Ground-state bootstrap of an anharmonic well in a magnetic field

A spinless particle of unit mass and charge moves in ℝ², with ħ = 1, in a uniform field B = 0.5 across the plane. H = ½(p − A)² + V, with A = ½B(−y, x) and
  V = 3(x² + y²) + 0.25(x² + y²)² − x²y².
Bound the ground energy E₀ on both sides.

Bounds, including those on V and trial energies, are rounded outwards (lower ones down, upper ones up). Widths and growth factors come from the printed numbers, and keep two significant digits.

Expanded,
  H = 0.5p_x² + 0.5p_y² − 0.25xp_y + 0.25yp_x + 0.25x⁴ − 0.5x²y² + 0.25y⁴ + 3.03125x² + 3.03125y².
Means are averaged over the symmetries (x, y) → (−x, −y); y → −y with complex conjugation; (x, y) → (y, −x). The equations of motion are
  i[H, x] = p_x + 0.25y
  i[H, y] = p_y − 0.25x
  i[H, p_x] = 0.25p_y − x³ + xy² − 6.0625x
  i[H, p_y] = −0.25p_x + x²y − y³ − 6.0625y
and stationarity gives
  O = xp_x: (16⟨p_x²⟩ + 4⟨xp_y⟩ + 4⟨yp_x⟩ − 16⟨x⁴⟩ + 16⟨x²y²⟩ − 97⟨x²⟩)/16 = 0
  O = yp_y: (16⟨p_y²⟩ − 4⟨xp_y⟩ − 4⟨yp_x⟩ + 16⟨x²y²⟩ − 16⟨y⁴⟩ − 97⟨y²⟩)/16 = 0
No operator lowers the ground energy, so ⟨O†[H, O]⟩ ≥ 0:
  O = x − iy: −⟨xp_y⟩ + ⟨yp_x⟩ + 0.25⟨x²⟩ + 0.25⟨y²⟩ + 1 ≥ 0
  O = p_x + ip_y: (−4⟨p_x²⟩ − 4⟨p_y²⟩ + 16⟨x³p_y⟩ + 16⟨x²yp_x⟩ − 16⟨xy²p_y⟩ − 16⟨y³p_x⟩ + 97⟨xp_y⟩ − 97⟨yp_x⟩ + 16⟨x²⟩ + 16⟨y²⟩ + 97)/16 ≥ 0
  O = p_x − ip_y: (4⟨p_x²⟩ + 4⟨p_y²⟩ − 16⟨x³p_y⟩ − 16⟨x²yp_x⟩ + 16⟨xy²p_y⟩ + 16⟨y³p_x⟩ − 97⟨xp_y⟩ + 97⟨yp_x⟩ + 16⟨x²⟩ + 16⟨y²⟩ + 97)/16 ≥ 0
  O = p_x − ix: (−32⟨p_x²⟩ + 8⟨xp_y⟩ − 8⟨yp_x⟩ − 32⟨x⁴⟩ + 32⟨x²y²⟩ − 146⟨x²⟩ − 16⟨y²⟩ + 113)/32 ≥ 0
  O = p_y − iy: (−32⟨p_y²⟩ + 8⟨xp_y⟩ − 8⟨yp_x⟩ + 32⟨x²y²⟩ − 32⟨y⁴⟩ − 16⟨x²⟩ − 146⟨y²⟩ + 113)/32 ≥ 0
Products of x and p are Weyl-ordered.

The lowest Landau level and V ≥ −0.001, which a sum of squares proves, give E₀ ≥ 0.249. With mixed moments, H equals 2.46 + 0.25(x⁴ − 2x²y² + y⁴) + v†Gv, where the positive pivots of G's Gaussian elimination show that it is a sum of squares:
  v = (p_y, ip_x, iy, x), G = [0.5, −0.051, −1.23, −0.125; −0.051, 0.5, 0.125, 1.23; −1.23, 0.125, 3.03125, 0.31; −0.125, 1.23, 0.31, 3.03125], pivots ≈ 0.50, 0.49, 0.0054, 0.0030
    v†Gv = 0.5p_x² + 0.5p_y² − 0.25xp_y + 0.25yp_x + 3.03125x² + 3.03125y² − 2.46
So E₀ ≥ 2.46.

By themselves, squares O†O with O above weight 2 add nothing, since their leading terms can't cancel. They count in the rows that impose both ⟨O†O⟩ ≥ 0 and ⟨O†[H, O]⟩ ≥ 0. The weights are 1 for x and y and 2 for each momentum. The table has the least and greatest ⟨H⟩ that the constraints allow, for all O up to a weight, from exactly checked semidefinite duals. The width between them is relative to E₀ − min V ≈ 2.50.

constraints | free moments | lower | upper | width | seconds
squares only | 5 | 2.462 | none | — | 0.05
both, weight 2 | 5 | 2.462 | 2.547 | 0.034 | 0.1
both, weight 3 | 10 | 2.501579 | 2.50217 | 2.4×10⁻⁴ | 0.1
both, weight 4 | 16 | 2.50159190 | 2.50159241 | 2.0×10⁻⁷ | 0.3

A trial state with 46 oscillator states a mode gives E₀ ≤ 2.50159192. With constraints left out at weight 3, each bound's distance from the opposite end of the best interval, [2.50159190, 2.50159192], grows by the factor in brackets:

restriction | lower | upper
momenta appear in no product | 2.50138 (×16) | 2.547 (×79)
no O above weight 2 mixes variables | 2.462 (×3100) | 2.547 (×79)
⟨O†[H, O]⟩ ≥ 0 only to weight 2, stationarity kept | 2.462 (×3100) | 2.547 (×79)
⟨O†O⟩ only to weight 2 | 2.462 (×3100) | 2.547 (×79)

With ⟨H⟩ at most the trial state's energy, the constraints bound other means, beside uncertified values.

mean of | certified at weight 3 | an optimum with squares only
L = xp_y − yp_x | [0.0000282, 0.0000374] | 0 within 10⁻⁴
x² + y² | [0.39397, 0.39400] | 0.41
(x² + y²)² | [0.30825, 0.30853] | not fixed

The trial states (x + iy)ᵐ exp(−(x² + y²)/4v) have energies
  m = 0: 0.25/v + 6.0625v + v² ≤ 2.503 at v = 0.2
  m = 1: 0.5/v − 0.25 + 12.125v + 3v² ≤ 4.794 at v = 0.19
At B = 0, weight 3 and a trial state put the ground energy in [2.489243, 2.489255], so the diamagnetic shift is in [0.0123369, 0.0123490]. In other fields, at weight 3, with ⟨xp_y − yp_x⟩ in [−0.0001, 0.0002] in each:

B | E₀
0.25 | [2.49233, 2.49293]
0.75 | [2.51691, 2.51751]
1 | [2.53824, 2.53883]